Two-mode Rabi model: which of two sectors lies lower

A doublet (σz = ±1, σ₊ = σ₋† = |↑⟩⟨↓|) couples to untruncated oscillators a and b. In units of a's quantum,
H = a†a + 1.5b†b + 0.1σz + 0.6(ab + a†b†)(σ₊ + σ₋).
E₁ is the lowest energy among the states that H connects to |0,0,↓⟩ (no quanta in a, none in b), and E₂ the same for |1,0,↓⟩. Enclose E₂ − E₁.

Bounds are rounded outwards (lower ones down, upper ones up), and pivots are rounded down. Gaps come from the printed numbers.

First sector. abσ₊ annihilates |0,0,↓⟩, and a†b†σ₊ and a†b†σ₋ alternately generate |0,0,↓⟩, |1,1,↑⟩, |2,2,↓⟩, |3,3,↑⟩, |4,4,↓⟩, …. In this chain d(n) = ⟨n|H|n⟩ and β(n) = ⟨n−1|H|n⟩², counting sites from 0.
|2j,2j,↓⟩: d(2j) = 2j + 1.5(2j) − 0.1 = 5j − 0.1, β(2j) = 0.36(2j)².
|2j+1,2j+1,↑⟩: d(2j+1) = (2j+1) + 1.5(2j+1) + 0.1 = 5j + 2.6, β(2j+1) = 0.36(2j+1)².
Thus d = −0.1, 2.6, 4.9, 7.6, 9.9, 12.6, 14.9, 17.6, … and β = 0, 0.36, 1.44, 3.24, 5.76, 9, 12.96, 17.64, ….

Second sector. abσ₊ annihilates |1,0,↓⟩, and a†b†σ₊ and a†b†σ₋ alternately generate |1,0,↓⟩, |2,1,↑⟩, |3,2,↓⟩, |4,3,↑⟩, |5,4,↓⟩, ….
|2j+1,2j,↓⟩: d(2j) = (2j+1) + 1.5(2j) − 0.1 = 5j + 0.9, β(2j) = 0.36(2j+1)(2j).
|2j+2,2j+1,↑⟩: d(2j+1) = (2j+2) + 1.5(2j+1) + 0.1 = 5j + 3.6, β(2j+1) = 0.36(2j+2)(2j+1).
Thus d = 0.9, 3.6, 5.9, 8.6, 10.9, 13.6, 15.9, 18.6, … and β = 0, 0.72, 2.16, 4.32, 7.2, 10.8, 15.12, 20.16, ….

In the first sector, ψ = (50, −12, 3, −1) has Σψ² = 2654 and Σdψ² = −250 + 374.4 + 44.1 + 7.6 = 176.1, and the links subtract 2(600√0.36 + 36√1.44 + 3√3.24) ≥ 817.2, so ⟨H⟩ ≤ (176.1 − 817.2)/2654 ≤ −0.241. For any weight q > 0, a link can lower the energy by at most qψ(n)² + (β/q)ψ(n−1)², by a completed square. So H ≥ diag R, with R(n) = d(n) − q(n) − β(n+1)/q(n+1) and q(0) = 0. In the second sector, q(2j) = 1.6(2j+1) and q(2j+1) = 1.6(2j+2) give, for n ≥ 1,
R(2j) = 5j + 0.9 − 1.6(2j+1) − 0.225(2j+1) = 1.35j − 0.925,
R(2j+1) = 5j + 3.6 − 1.6(2j+2) − 0.225(2j+2) = 1.35j − 0.05.
Beyond site 3, R(n) ≥ R(4) = 1.775 ≥ x = 0.613, so there the pivots of H − x, eliminated inwards by p(n) = d(n) − x − β(n+1)/p(n+1), are at least q(n). From q(4) = 8, rounding down:
p(3): 7.987 − 7.2/8 → 7.087
p(2): 5.287 − 4.32/7.087 → 4.677
p(1): 2.987 − 2.16/4.677 → 2.525
p(0): 0.287 − 0.72/2.525 → 0.001
All are positive, so E₂ ≥ 0.613 > −0.241 ≥ E₁.

Conversely, for E₂, ψ = (50, −17, 5, −1) has Σψ² = 2815 and Σdψ² = 2250 + 1040.4 + 147.5 + 8.6 = 3446.5, and the links subtract 2(850√0.72 + 85√2.16 + 5√4.32) ≥ 1713.1, so ⟨H⟩ ≤ (3446.5 − 1713.1)/2815 ≤ 0.616. For E₁, q(2j) = 2(2j) and q(2j+1) = 2(2j+1) give
R(2j) = 5j − 0.1 − 2(2j) − 0.18(2j+1) = 0.64j − 0.28,
R(2j+1) = 5j + 2.6 − 2(2j+1) − 0.18(2j+2) = 0.64j + 0.24.
Beyond site 3, R(n) ≥ R(4) = 1 ≥ x = −0.244, and from q(4) = 8:
p(3): 7.844 − 5.76/8 → 7.124
p(2): 5.144 − 3.24/7.124 → 4.689
p(1): 2.844 − 1.44/4.689 → 2.536
p(0): 0.144 − 0.36/2.536 → 0.002
Hence 0.854 ≤ E₂ − E₁ ≤ 0.616 + 0.244 = 0.86.

With more digits, and the two gaps' sum relative to the splitting of about 0.857:
last site kept | E₁ | E₂ | both gaps/splitting | decided | time
1 | [−0.245, −0.227] | [0.42, 0.66] | 0.30 | yes | 10 ms
2 | [−0.2424, −0.2405] | [0.6140, 0.6200] | 0.0092 | yes | 8 ms
3 | [−0.24203, −0.24187] | [0.61466, 0.61534] | 9.8e-4 | yes | 8 ms
4 | [−0.242003, −0.241990] | [0.614762, 0.614833] | 9.8e-5 | yes | 7 ms
So 0.856752 ≤ E₂ − E₁ ≤ 0.856836 from the last row, against 1 without the coupling. The last row's upper states have ⟨a†a⟩ ≈ 0.0604, ⟨b†b⟩ ≈ 0.0604 and ⟨σz⟩ ≈ −0.894, against ⟨a†a⟩ ≈ 1.12, ⟨b†b⟩ ≈ 0.123 and ⟨σz⟩ ≈ −0.798 (uncertified).

With the couplings scaled by λ:
λ | E₂ − E₁
0.25 | [0.991, 0.992]
0.5 | [0.966, 0.967]
0.75 | [0.922, 0.923]
1 | [0.856, 0.857]
1.25 | [0.765, 0.766]
1.5 | [0.638, 0.639]
2 | [0.121, 0.122]